Contact forces on a line: energy bounds for AABBC with masses 1 : 6 : 1

Particles on a continuous line, at zero total momentum, have H = Σpᵢ²/2mᵢ − Σgᵢⱼ δ(xᵢ − xⱼ), with ħ = 1, masses m_A = 1, m_B = 6 and m_C = 1, and couplings g_AA = 1, g_AB = 1, g_AC = 3, g_BB = 0 and g_BC = −1. Like particles are bosons. Bound the bottom E of the spectrum of AABBC, and test its stability.

Bounds given as decimals are rounded outwards (lower ones down, upper ones up), and decimal values of ε down. Percentages come from the printed numbers.

Pairs. If the kinetic energy is shared out as Σaᵢⱼpᵢⱼ², with pᵢⱼ conjugate to xᵢ − xⱼ, each attractive pair contributes at least −g²/4a. With μ the reduced mass, the naive a = 1/(8μ) drops the pairs' overall motion, and Hall and Post's a = (mᵢ + mⱼ)/(2μΣm) does not. Their optimized version also mixes spectators' momenta into each pᵢⱼ (particles are numbered alphabetically). Percentages are gaps to the best upper bound, relative to its size.
The attractive pairs AA, AB and AC get a = (1/4, 7/48, 1/4) and E ≥ −1 + 4 × (−12/7) + 2 × (−9) = −181/7 (244%), or a = (2/15, 49/180, 2/15) and E ≥ −15/8 + 4 × (−45/49) + 2 × (−135/8) ≥ −39.299 (423%). With p₁₂ = (p₁ − p₂)/2, p₁₃ = (p₁ − p₃)/2 − (13/237)p₂ − (13/158)p₄ + (14/237)p₅ and p₁₅ = (p₁ − p₅)/2 − (16/231)p₂ + (1/21)(p₃ + p₄), the shares can be a = (0.24748, 0.23854, 0.70781), rounded down, and E ≥ −11.560 (54%).

Orderings. Cut space into the orderings of the particles, and split each contact's g into shares y and y′ for the two orderings that meet there. In one ordering, give the particles numbers u that step up by y from left to right. Completing the squares |∂ᵢΨ + 2mᵢuᵢΨ|², with Σmu shifted to 0, absorbs those shares and leaves the energy ε = −2[Σmu² − (Σmu)²/Σm], so E ≥ min ε. One choice is y = g/2. Another is Barta's, 2mᵢuᵢ = −∂ᵢ ln ψ for ψ = exp(−Σκᵢⱼ|xᵢ − xⱼ|) with κ = μg, and then ε is ψ's local energy. Mirror images are counted together.
Here κ = 1/2 (AA), 6/7 (AB), 3/2 (AC), 0 (BB) and −6/7 (BC).
ordering | ε for y = g/2 | 2mu from ψ | its ε
AABBC | −37/15 | −26/7, −19/7, 18/7, 18/7, 9/7 | −613/49
AABCB | −97/15 | −26/7, −19/7, 18/7, 3, 6/7 | −769/49
AACBB | −97/15 | −26/7, −19/7, 33/7, 6/7, 6/7 | −1069/49
ABABC | −118/15 | −26/7, 6/7, −1, 18/7, 9/7 | −433/49
ABACB | −298/15 | −26/7, 6/7, −1, 3, 6/7 | −589/49
ABBAC | −127/15 | −26/7, 6/7, 6/7, 5/7, 9/7 | −397/49
ABBCA | −3 | −26/7, 6/7, 6/7, −12/7, 26/7 | −754/49
ABCAB | −96/5 | −26/7, 6/7, 0, 2, 6/7 | −442/49
ABCBA | −6 | −26/7, 6/7, 0, −6/7, 26/7 | −682/49
ACABB | −141/5 | −26/7, 12/7, 2/7, 6/7, 6/7 | −418/49
ACBAB | −51/5 | −26/7, 12/7, −6/7, 2, 6/7 | −514/49
BAABC | −208/15 | −6/7, −2, −1, 18/7, 9/7 | −193/49
BAACB | −433/15 | −6/7, −2, −1, 3, 6/7 | −349/49
BABAC | −283/15 | −6/7, −2, 6/7, 5/7, 9/7 | −157/49
BACAB | −105 | −6/7, −2, 0, 2, 6/7 | −202/49
BBAAC | −193/15 | −6/7, −6/7, −2/7, 5/7, 9/7 | −61/49
Halving is limited by BACAB, where u = (0, 1/2, 2, 7/2, 4) and E ≥ −2[225/2 − 30²/15] = −105 (1296%). Barta's choice is limited by AACBB, and gives E ≥ −1069/49 (190%).

Best shares. Maximizing min ε, with y + y′ ≥ g at each contact, is a convex problem, whose solution is rounded here. The last column compares its multipliers with the orderings' probabilities in the best one-term trial state, each rounded so that they add up to 1.
ordering | y | ε | probability
AABBC | 0.5, 1.28, 0, −0.2 | −8.277 | 0.043 / 0.029
AABCB | 0.5, 1.24, 0.53, −0.8 | −8.359 | 0.040 / 0.036
AACBB | 0.5, 2.2, −1.53, 0 | −8.305 | 0.127 / 0.064
ABABC | 1.54, −0.28, 0.75, 0.32 | −8.372 | 0.048 / 0.039
ABACB | 1.38, −0.24, 1.69, −1.32 | −8.283 | 0.058 / 0.049
ABBAC | 1.55, 0, 0.25, 1.05 | −8.310 | 0.085 / 0.061
ABBCA | 1.54, 0, −0.88, 1.95 | −8.339 | 0.096 / 0.049
ABCAB | 1.68, −0.5, 1.31, −0.53 | −8.385 | 0.049 / 0.058
ABCBA | 1.53, −0.12, −0.12, 1.53 | −8.298 | 0.027 / 0.019
ACABB | 1.37, 0.8, −0.14, 0 | −8.286 | 0.097 / 0.112
ACBAB | 1.74, −0.5, 1.14, −0.54 | −8.362 | 0.070 / 0.075
BAABC | −0.54, 0.5, 0.85, 0.64 | −8.287 | 0.034 / 0.060
BAACB | −0.38, 0.5, 1.93, −1.64 | −8.332 | 0.048 / 0.074
BABAC | −0.55, 1.04, 0.15, 1.26 | −8.285 | 0.066 / 0.093
BACAB | −0.68, 1.07, 1.07, −0.68 | −8.230 | 0.018 / 0.045
BBAAC | 0, −0.04, 0.5, 1.63 | −8.323 | 0.094 / 0.137
So E ≥ −8.385, and with six decimals in y, E ≥ −8.317 (11%, 0.1 s).

Upper bounds. The state exp(−Σ c × gap between neighbours) is continuous if each rate c depends only on the two groups that the gap separates, and an ordering then has weight Π1/c, as does its mirror image.
Barta's ψ has c = 26/7 (A|ABBC), 6/7 (B|AABC), 9/7 (C|AABB), 45/7 (AA|BBC), 20/7 (AB|ABC), 2 (AC|ABB), 12/7 (BB|AAC) and 27/7 (BC|AAB), and the weighted mean of its ε gives E ≤ −5.799. Rates (3.2, 2.1, 2.6, 5.4, 4, 3.1, 2.7, 4.8) give −7.323, and a sum of six such terms gives −7.519 (5.0 s).

Result. The same method bounds the fragments, whose energies are the break-up thresholds. For the whole cluster, −8.317 ≤ E ≤ −7.519. The thresholds obey E(AABC) ≥ −6.899, E(AAC) + E(BB) ≥ −5.820, E(ABB) + E(AC) ≥ −3.382 and E(AABB) ≥ −3.278, and the rest are no lower than the last, so AABBC is stable by at least 0.62.